Two fermions and an impurity in a one-dimensional trap

Two identical fermions A of mass 1 and an atom B of mass 2 move on a continuous line, each in a harmonic trap with ħ = ω = 1. Pairs repel by gδ(x − x′), with g(AB) = 0.5. E is the second level of odd parity of the internal motion, without the centre of mass's ½.

Bounds are rounded outwards (lower ones down, upper ones up). Gaps come from the printed numbers.

In mass-scaled coordinates this is a plane oscillator, where a pair of reduced mass μ makes a δ line of strength γ = g√μ: 0.5√(2/3) = 0.40825 for AB. Each ordering fills a wedge of angle φ, with cos²φ = (1/2) × (2/3)/1² = 1/3 (54.736°) for AAB and cos²φ = (2/3) × (2/3)/2² = 1/9 (70.529°) for ABA. Free levels are 2, 4, 4, 6, 6, 6, 8, 8, …, and hard cores on all three pairs give 1 + 180°/54.736° in AAB, so 4 ≤ E ≤ 4.289.

In the free states with (2, 1) and (0, 3) quanta along and across AA, √π V = 2 × 0.40825 × [[2/9, 0.2566], [0.2566, 11/27]] ≈ [[0.181, 0.210], [0.210, 0.333]], with eigenvalues 0.034 and 0.480, so first order estimates 4 + 0.034/√π = 4.019.

Weinstein weakens each line by letting it act on only n Hermite modes. With G their free resolvent, each negative eigenvalue of 1/γ + G(ε) is a level lifted above ε. One mode for each line lifts this level by less than 0.01.

Rayleigh–Ritz with polynomials in each wedge's polar coordinates gives upper bounds. Gaps are relative to the shift from 4, about 0.0188.
n | trial functions | lower | upper | gap | time
1 | hard cores | 4.00 | 4.29 | 1543% | 40 ms
2 | 12 | 4.01 | 4.14 | 691% | 40 ms
4 | 40 | 4.0188044 | 4.0188112 | 0.036% | 50 ms
8 | 84 | 4.01880466 | 4.01880469 | 0.00016% | 60 ms
So 4.01880466 ≤ E ≤ 4.01880469.

The same methods enclose the other low levels of this symmetry.
level | free | bounds (lower at n = 8) | all cores hard
lowest | 2 | [2.271603, 2.271605] | 1 + 180°/70.529° ≈ 3.552 in ABA
third | 4 | [4.239067, 4.239069] | 3 + 180°/70.529° ≈ 5.552 in ABA
fourth | 6 | [6.015921, 6.015922] | 3 + 180°/54.736° ≈ 6.289 in AAB
fifth | 6 | [6.195713, 6.195716] | 5 + 180°/70.529° ≈ 7.552 in ABA
sixth | 6 | [6.239319, 6.239321] | 1 + 360°/54.736° ≈ 7.577 in AAB

Scaling all couplings:
g(AB) | lower at n = 16 | upper
0.05 | 4.0019304 | 4.0019305
0.25 | 4.0095439 | 4.0095440
1 | 4.0364072 | 4.0364073
5 | 4.1335303 | 4.1335308